Moment hierarchy for the spin-1 Heisenberg model on the sodalite net

Spins 1 sit on the infinite sodalite net (the edges of packed truncated octahedra). Its 3D cell has six sites (A1 to A6), and A5(0,0,−1) is A5 shifted by (0,0,−1) cells. Each cell's twelve bonds are equivalent, with J = 1: A1–A2, A1–A3, A1–A4, A1–A5(0,0,−1), A2–A3(−1,0,0), A2–A5, A2–A6, A3–A4(0,−1,0), A3–A6(0,−1,−1), A4–A5(1,1,0), A4–A6, A5–A6(0,−1,0).
H = Σ J Sᵢ·Sⱼ counts each bond once, with ħ = 1. Bound the ground-state energy per site, e.

Bounds and proved ranges are rounded outwards (lower ends down, upper ends up), and a tiny safety margin can shift even round values. Gaps and percentages come from the printed numbers.

Let c be the mean of ⟨S·S⟩ over the bonds. Then e = 2c. Squares give a first bound. Their four-spin terms cancel by S×S = iS, and an unbonded pair is given its extreme S·S.
Let S be A1's spin, and L the sum over A2, A3, A4, A5(0,0,−1). For U = −5S − L + iS×L and V = 5 + S·L,
  0 ≤ U†·U + V² = 75 + 27S·L + 3L².
On average S·L = 4c and L² ≤ 20, so 108c ≥ −135.
Multiplying by 1/54 gives e ≥ −2.5000.

Any state bounds e from above. These repeat a unit along the given cell vectors, perhaps with commuting or disjoint gates on top, so that interval arithmetic can evaluate them on the infinite lattice.
optimized unit | repeated by | e ≤
twelve unentangled spins | (1,1,0) (1,0,1) (0,1,1) | −2 + 10⁻⁶
twelve spins with 24 commuting gates exp(−iθSᶻSᶻ), one a bond, in local axes | (1,1,0) (1,0,1) (0,1,1) | −2.2649
one 10-site, one 8-site and one 6-site cluster | (2,2,0) (1,0,1) (0,1,1) | −2.1665
one 10-site, one 8-site and one 6-site cluster joined by six 3-site and three 2-site gates | (2,2,0) (1,0,1) (0,1,1) | −2.2598

The matrix ⟨P†Q⟩ over any list of operators is positive semidefinite in every state. A ground state averaged over symmetries keeps its energy, so entries can be equated under translations and 48 point operations, and many vanish or coincide by spin symmetries and time reversal. Optimizing over the remaining entries, or moments, is a semidefinite program, whose dual certificate is verified in interval arithmetic. The list is centred on A1, with 1 included, and reach is the sum of an operator's sites' distances from the centre, in bonds. For example, with A1, A2, A3 as sites 0 to 2, the matrix's real part, summed over components, includes
P \ Q | S₀ | S₁ | S₂ | iS₀×S₁ | iS₀×S₂
S₀ | 2 | c | c | −c | −c
S₁ | c | 2 | ⟨S₁·S₂⟩ | c | 0
S₂ | c | ⟨S₁·S₂⟩ | 2 | 0 | c
iS₀×S₁ | −c | c | 0 | 4 − c − ⟨(S₀·S₁)²⟩ | 2⟨S₁·S₂⟩ − Re⟨(S₀·S₁)(S₀·S₂)⟩
iS₀×S₂ | −c | 0 | c | 2⟨S₁·S₂⟩ − Re⟨(S₀·S₁)(S₀·S₂)⟩ | 4 − c − ⟨(S₀·S₂)²⟩

rung | operators added (how many) | moments | e ≥ | relative gap to −2.2649 | seconds
1 | Sᵢ to reach 1 (5) | 3 | −4.0001 | 77% | <0.1
2 | Sᵢ to reach 5 (121) | 86 | −4.0001 | 77% | 0.1
3 | Sᵢ·Sⱼ on bonds to reach 7 (96) | 190 | −4.0001 | 77% | 0.2
4 | Sᵢ×Sⱼ on bonds to reach 5 (44) | 275 | −2.3991 | 5.9% | 0.7
5 | rank-2 SᵢSⱼ on bonds to reach 5 (44) | 275 | −2.3989 | 5.9% | 0.8
6 | products of spins two steps apart to reach 4 (180) | 938 | −2.3581 | 4.1% | 3
7 | three-spin products to reach 3 (72) | 1381 | −2.3428 | 3.4% | 4
8 | Sᵢ to reach 6 (195); Sᵢ·Sⱼ on bonds to reach 11 (304); Sᵢ×Sⱼ on bonds to reach 7 (96); rank-2 SᵢSⱼ on bonds to reach 9 (180); products of spins two steps apart to reach 6 (456); three-spin products to reach 4 (80) | 3980 | −2.3360 | 3.1% | 100
Rank 2 is the symmetric traceless part of the tensor product, and pairs two steps apart get all three products. Three-spin products live on connected triples, as Sᵢ(Sⱼ·Sₖ) and Sᵢ·(Sⱼ×Sₖ). The levels of a four-arm star require 4c ≥ −5, but rungs 1, 2 and 3 have −8.000, −8.000 and −8.000. Rung 4 has −4.798. Here and below, a list inherits the bound of any list that it contains, where that is higher than its own solve gave.

Starting from rung 7's −2.3428, each group of operators is either dropped or extended by one shell, and the extensions' gains were used to choose rung 8:
operators | e ≥ if dropped | next reach (how many) | moments | e ≥ if extended
Sᵢ | −2.4104 | 6 (195) | 1654 | −2.3414
Sᵢ·Sⱼ on bonds | −2.3499 | 9 (180) | 1582 | −2.3428
Sᵢ×Sⱼ on bonds | −2.3841 | 7 (96) | 1652 | −2.3399
rank-2 SᵢSⱼ on bonds | −2.3428 | 7 (96) | 1652 | −2.3428
products of spins two steps apart | −2.3558 | 6 (456) | 2285 | −2.3387
three-spin products | −2.3581 | 4 (80) | 1432 | −2.3427
Dropping Sᵢ costs most, 0.0676 or 87% of that rung's gap. Of the extensions that were run, that of products of spins two steps apart gains most, 0.0041 or 5.3% of that rung's gap.

Rung 8 raises the −2.5000 worked out above to −2.3360, with a separate certificate that isn't printed. So −2.3360 ≤ e ≤ −2.2649, which is 0.2649 to 0.3360 below the unentangled state's −2. Quantum Monte Carlo on 1296 sites at temperature 1/20 gives an uncertified −2.3121 ± 0.0004, 34% of the way from the lower bound to the upper. Minimizing and maximizing a mean under rung 7 and e ≤ −2.2649 bounds it too.
symmetry-averaged mean | rung 8, uncertified | proved range
S·S on A1–A6 (2 steps) | 0.907 | 0.733 to 0.987
S·S on A1–A5 (2 steps) | 0.859 | 0.643 to 0.973
S·S on A1–A6(1,0,0) (3 steps) | −0.839 | −1.072 to −0.501
S·S on A1–A5(1,0,0) (3 steps) | −0.836 | −1.024 to −0.528
S·S on A1–A2(0,1,0) (4 steps) | 0.812 | 0.458 to 0.975